The number of promoted electrons in uracil from energy bounds alone

Uracil, C₄H₄N₂O₂, is the planar ring NH–C(O)–NH–C(O)–CH–CH, numbered 1 to 6 in that order, with O7 on C2 and O8 on C4. The ring atoms lie on a circle in the yz plane, with z pointing from its centre to N1 and numbers increasing from +z towards +y, and outside bonds are radial. It has N1–C2 = 1.39, C2–N3 = 1.39, N3–C4 = 1.40, C4–C5 = 1.47, C5–C6 = 1.36, C6–N1 = 1.37, C2–O7 = 1.22, C4–O8 = 1.22, N–H = 1.01 and C–H = 1.09 Å. Ĥ is the Coulomb Hamiltonian of 10 π electrons (48 more are frozen) in 8 orbitals: π₁² π₂² π₃² π₄² π₅² of Hartree–Fock (RHF) in cc-pVDZ, and the 3 virtual π combinations closest to the STO-3G space. Its rounded integrals define a finite-basis problem, not the continuum one. Energies are in mEh, with totals counted from E(RHF) = −412.495 Eh. The Fock levels are π₁ −660 (25% on C2), π₂ −562 (30% on O8), π₃ −518 (25% on O7), π₄ −424 (44% on N3), π₅ −358 (44% on C5), π₆ 184 (41% on C6), π₇ 247 (48% on C2) and π₈ 386 (28% on C4). Percentages are uncertified weights of orbitals on atoms and, below, of vectors in excitations i → a of the RHF determinant (only the largest are listed).

ψ is the lowest of 1176 ¹A′ states (in Cs), and A is the number of promoted electrons, the total occupation of the orbitals that RHF leaves empty. Operators are projected on these states. Enclose ⟨A⟩ in ψ from the concavity of the lowest energy of Ĥ + λA, using a sharp floor under the second level and these trial states, found anew at each λ in fixed orbitals: configuration interaction truncated by excitation rank. Bounds are rounded outwards. Widths are taken from the printed bounds; other table entries, intermediate steps and diagnostics use unrounded values.

As exceptions, the worked example's bounds on ⟨A⟩, its δ, each λ* and ratios quoted in the text come from the printed numbers. The Ritz bound U is rounded up, and Temple's L down.

The RHF value is 0. A's spectrum lies between A₋ = 0 and A₊ = 6. With ψ as a trial state, the lowest ¹A′ level of Ĥ + λA obeys E₀(λ) ≤ E₀(0) + λ⟨A⟩. So ⟨A⟩ is enclosed by a Ritz bound U ≥ E₀(0) and Temple's L = E − σ²/(β − E) ≤ E₀(±λ), where E and σ are a trial state's mean energy and spread. β is the second level (at λ = 0, 78% π₅ → π₆) rounded down, and is proved by an untimed Cholesky factorization after lifting the lowest state. λ is in mEh.

CISDT (466 functions) has U = −63.0. At λ = 200, L = −44.51 − 49.001²/(475 + 44.51) ≈ −49.2, so ⟨A⟩ ≥ (−49.2 + 63.0)/200 ≈ 0.06. At λ = −100, L = −79.77 − 87.162²/(130 + 79.77) ≈ −116.0, so ⟨A⟩ ≤ (−63.0 + 116.0)/100 ≈ 0.53.
λ | E | σ | β | L | ⟨A⟩
−500 | −758.6 | 92.7 | −819 | none | –
−200 | −109.5 | 117 | −28 | −278.4 | ≤ 1.08
−100 | −79.8 | 87.2 | 130 | −116.0 | ≤ 0.53
−50 | −70.4 | 77.2 | 192 | −93.1 | ≤ 0.61
−20 | −65.8 | 72.2 | 228 | −83.5 | ≤ 1.03
0 | −63.0 | 69.2 | 251 | −78.3 | –
50 | −57.1 | 62.7 | 308 | −67.9 | ≥ −0.10
100 | −52.1 | 57.4 | 365 | −60.1 | ≥ 0.02
200 | −44.5 | 49.0 | 475 | −49.2 | ≥ 0.06
500 | −31.0 | 34.1 | 793 | −32.4 | ≥ 0.06
1000 | −20.6 | 22.7 | 1308 | −21.0 | ≥ 0.04

Summed over excited states, the uncertified curvature −E₀″(0) is χ = 2×0.0835²/317 (78% π₅ → π₆) + 2×0.125²/470 (48% π₃ → π₆) + 2×0.126²/796 (10% π₃ π₅ → π₆²) + 2×0.174²/1138 (9.2% π₁ π₄ → π₇²) + … ≈ 0.000704. If the uncertainty δ = U − L(0) = 15.3 and χ stayed constant, ±λ would give a width of 2δ/λ + χλ, which is least, 0.29, at λ* = √(30.6/0.000704) ≈ 210. At the two best λ, though, E − L is 4.6 and 36. Of the actual 0.47, rounding aside, about 71% comes from the errors of L, 20% from curvature and the rest from the error of U. Upper bounds E cannot replace L: doing so at λ = ±20 would claim [0.126, 0.138], and miss the true 0.148.

For each trial space, trying round λ in a range set by λ*, the excitation gap and A's spread, and with the width in units of 0.148, the distance from RHF's 0 to the uncertified true 0.148:
trial | dimension | ms each | δ | λ* | best λ tried | lower | upper | width
RHF | 1 | <0.1 | 250 | 840 | 1000, −100 | A₋ | 4.8 | 32
CISD | 136 | 1 | 17 | 220 | 200, −100 | 0.06 | 0.57 | 3.4
CISDT | 466 | 11 | 15 | 210 | 200, −100 | 0.06 | 0.53 | 3.2
CISDTQ | 901 | 68 | 0.33 | 31 | 50, −20 | 0.128 | 0.176 | 0.32
CISDTQ5 | 1126 | 130 | 0.23 | 26 | ±20 | 0.132 | 0.170 | 0.26

From CISDT to CISDTQ5, δ shrinks 65-fold and the width 12-fold. Every other configuration has A ≥ 1, so the RHF determinant has a weight of at least 0.830 in ψ. The largest changes of occupation from RHF are π₃ −0.028, π₅ −0.052, π₆ +0.067, π₇ +0.045 and π₈ +0.035 (uncertified).